The bottom of a frustrated band on an infinite two-leg ladder

The operator cᵢ† puts a particle on site i. H is the sum of h over all shifts of the site numbers by multiples of 2. Enclose the lowest one-particle energy E₀ for
  (a) h = (−c₁†c₂ + 2c₁†c₃ − c₂†c₄ + h.c.)
  (b) h = (c₁†c₂ + c₁†c₃ − c₂†c₄ + h.c.) + 2c₁†c₁
  (c) h = (−2c₁†c₂ − 2c₁†c₃ + c₂†c₄ + h.c.) − c₁†c₁ + c₂†c₂
  (d) h = (c₁†c₂ − 2c₁†c₃ + c₂†c₄ + h.c.) + c₁†c₁ + c₂†c₂

Bounds are rounded outwards (lower ones down, upper ones up). Percentages come from the rounded numbers as printed.

(a) For amplitudes that gain a phase z = exp(ik) per cell, H becomes
  [2z + 2z⁻¹, −1]
  [−1, −z − z⁻¹]
Making every hopping negative can only lower E₀, as replacing ψ by |ψ| shows. The least ratio Hψ/ψ of any positive ψ is then a lower bound (Barta). With all hoppings negative and z = 1, (7, 3) goes to (−31, −13), so E₀ ≥ −31/7 ≥ −4.43.

With the true signs, and x = cos k in [−1, 1], the leading minors of H + 4.2 are
  4x + 4.2 ≥ 0.2, least at x = −1
  −8x² + 8.4x + 16.64 ≥ 0.24, least at x = −1
The last is never negative and the others are positive, so by Sylvester's criterion E₀ ≥ −4.2. But det(H + 4.1) = −8x² + 8.2x + 15.81 is −0.39 at x = −1, so a level lies below −4.1.

Hence −4.2 ≤ E₀ ≤ −4.1, a gap of 2.4% of the upper bound's depth below the spectrum's mean (at 0). Numerically (uncertified) E₀ ≈ −4.1623, so the upper bound has 62% of the slack.

(b) Now H(z) is
  [2 + z + z⁻¹, 1]
  [1, −z − z⁻¹]
With all hoppings negative and z = 1, (3, 7) goes to (−7, −17), so E₀ ≥ −17/7 ≥ −2.43.

With the true signs, the leading minors of H + 2.2 are
  2x + 4.2 ≥ 2.2, least at x = −1
  −4x² − 4x + 8.24 ≥ 0.24, least at x = 1
So E₀ ≥ −2.2. But det(H + 2.1) = −4x² − 4x + 7.61 is −0.39 at x = 1, so a level lies below −2.1.

Hence −2.2 ≤ E₀ ≤ −2.1, a gap of 3.2% of the upper bound's depth below the spectrum's mean (at 1). Numerically E₀ ≈ −2.1623, so the upper bound has 62% of the slack.

(c) Now H(z) is
  [−1 − 2z − 2z⁻¹, −2]
  [−2, 1 + z + z⁻¹]
With all hoppings negative and z = 1, (7, 3) goes to (−41, −17), so E₀ ≥ −41/7 ≥ −5.86.

With the true signs, the leading minors of H + 5.5 are
  −4x + 4.5 ≥ 0.5, least at x = 1
  −8x² − 17x + 25.25 ≥ 0.25, least at x = 1
So E₀ ≥ −5.5. But det(H + 5.4) = −8x² − 16.8x + 24.16 is −0.64 at x = 1, so a level lies below −5.4.

Hence −5.5 ≤ E₀ ≤ −5.4, a gap of 1.9% of the upper bound's depth below the spectrum's mean (at 0). Numerically E₀ ≈ −5.4721, so the upper bound has 72% of the slack.

(d) Now H(z) is
  [1 − 2z − 2z⁻¹, 1]
  [1, 1 + z + z⁻¹]
With all hoppings negative and z = 1, (7, 3) goes to (−24, −10), so E₀ ≥ −24/7 ≥ −3.43.

With the true signs, the leading minors of H + 3.2 are
  −4x + 4.2 ≥ 0.2, least at x = 1
  −8x² − 8.4x + 16.64 ≥ 0.24, least at x = 1
So E₀ ≥ −3.2. But det(H + 3.1) = −8x² − 8.2x + 15.81 is −0.39 at x = 1, so a level lies below −3.1.

Hence −3.2 ≤ E₀ ≤ −3.1, a gap of 2.4% of the upper bound's depth below the spectrum's mean (at 1). Numerically E₀ ≈ −3.1623, so the upper bound has 62% of the slack.